Bounds on the magnetization curve of the spin-1/2 Heisenberg antiferromagnet on the stacked honeycomb lattice, J = (1, 2/3)

Spins 1/2 sit on the infinite stacked honeycomb lattice (identical layers directly above each other). Its 3D cell has two sites (A1, A2), and A2(−1,0,0) is A2 shifted by (−1,0,0) cells. Each cell's five bonds form two symmetry classes:
class 1, J₁ = 1: A1–A2, A1–A2(−1,0,0), A1–A2(0,−1,0) (in a layer, making sheets)
class 2, J₂ = 2/3: A1–A1(0,0,1), A2–A2(0,0,1) (between layers, making chains)
H = Σ J Sᵢ·Sⱼ − h Σ Sᶻᵢ counts each bond once, with ħ = 1. Bound the ground-state energy per site e at every h ≥ 0, and the field h* at which all spins become polarized.

Decimal bounds and ranges are rounded outwards (lower ends down, upper ends up). Gaps and the trial energy's size come from the rounded bounds.

Let c₁, c₂ be the mean of ⟨S·S⟩ over each class, and m that of ⟨Sᶻ⟩. Then e = (3/2)c₁ + (2/3)c₂ − hm. A piece with total spin T has Tᶻ ≤ T, so any rising line under its levels, plotted against T, is an operator inequality in Tᶻ. Averaged over the piece's symmetry copies, it holds for these means in any state. S₁, S₂, … are a piece's spins as listed, and a sum of spins shares its letter with its quantum number.

The bond A1–A2 has levels −3/4, 1/4 at T = 0, 1, so c₁ ≥ max[−3/4, 2m − 3/4].
The bond A1–A1(0,0,1) likewise gives c₂ ≥ max[−3/4, 2m − 3/4].
(a) On the five-arm star {A1, A2, A1(0,0,1), A1(0,0,−1), A2(−1,0,0), A2(0,−1,0)}, K = S₂+…+S₆ and T = S₁+K give S₁·K = (1/2)T(T+1) − (1/2)K(K+1) − 3/8. Its lowest level for each T is −3/4, −5/4, −7/4, 5/4 at T = 0, 1, 2, 3, and Tᶻ averages to 6m. So
  3c₁ + 2c₂ ≥ max[−7/4, 18m − 31/4].
(b) On the four-arm star {A1, A2, A1(0,0,1), A2(−1,0,0), A2(0,−1,0)}, K = S₂+S₃+S₄+S₅ and T = S₁+K give S₁·K = (1/2)T(T+1) − (1/2)K(K+1) − 3/8. Its lowest level for each T is −1, −3/2, 1 at T = 1/2, 3/2, 5/2, and Tᶻ averages to 5m. So
  3c₁ + c₂ ≥ max[−3/2, (25/2)m − 21/4].
(c) On the square {A1, A2(0,0,1), A2, A1(0,0,1)} (opposite corners first), K = S₁+S₂, L = S₃+S₄ and T = K+L give K·L = (1/2)T(T+1) − (1/2)L(L+1) − (1/2)K(K+1). Its lowest level for each T is −2, −1, 1 at T = 0, 1, 2, and Tᶻ averages to 4m. So
  2c₁ + 2c₂ ≥ max[−2, 4m − 2, 8m − 3].

Minimizing e under these, with c₁ ≤ 1/4, c₂ ≤ 1/4 and |m| ≤ 1/2, gives a broken line:
h | optimal c₁, c₂ | optimal m | e ≥
0 to 3 | −5/12, −1/4 | 1/6 | −19/24 − (1/6)h
3 to 13/3 | −1/4, −1/4 | 1/4 | −13/24 − (1/4)h
above 13/3 | 1/4, 1/4 | 1/2 | 13/24 − (1/2)h
As e is concave in h, and its slope is at least −1/2, only the corners need proof, each by a positive combination of the inequalities:
  h = 0: e = (1/6)(3c₁ + 2c₂) + (1/3)(3c₁ + c₂) ≥ −7/24 − 1/2 = −19/24
  h = 3: e = (5/6)(c₁ − 2m) + (2/3)(c₁ + c₂ − 2m) ≥ −5/8 − 2/3 = −31/24
  h = 13/3: e = (3/2)(c₁ − 2m) + (2/3)(c₂ − 2m) ≥ −9/8 − 1/2 = −13/8

Trial states give upper bounds. In the cone state the spins have azimuth 0° at A1, 180° at A2, advancing by 0°, 0° and 180° per cell along the axes, and one polar angle θ. So e ≤ −(13/24) sin²θ + (13/24) cos²θ − (1/2)h cos θ, which is least at cos θ = (3/13)h, up to 1.
State 1 has all spins up: c₁ = 1/4, c₂ = 1/4 and m = 1/2, so e ≤ 13/24 − (1/2)h.

The pieces are added one at a time below. Gaps are relative to 0.541, the size of the trial energy at h = 0. The last column is what the inequalities allow once e is at most the trial energy, before that is rounded.
h | e ≥ from bonds | with (a) | with (b) | with (c) | e ≤ | gap | m over its saturated value
0 | −1.625 | −0.959 | −0.792 | −0.792 | −0.541 (cone) | 46% | ≤ 0.50
1 | −1.625 | −0.959 | −0.959 | −0.959 | −0.599 (cone) | 67% | ≤ 0.62
2 | −1.625 | −1.159 | −1.159 | −1.125 | −0.772 (cone) | 65% | ≤ 0.74
3 | −1.625 | −1.359 | −1.359 | −1.292 | −1.060 (cone) | 43% | 0.17 to 0.85
4 | −1.625 | −1.559 | −1.559 | −1.542 | −1.464 (cone) | 14% | 0.34 to 0.97

Above h = 13/3 the lower bound equals the polarized state's energy, so h* ≤ 13/3 < 4.334. The cone is lower than that state up to h = 13/3. So h* = 13/3 exactly.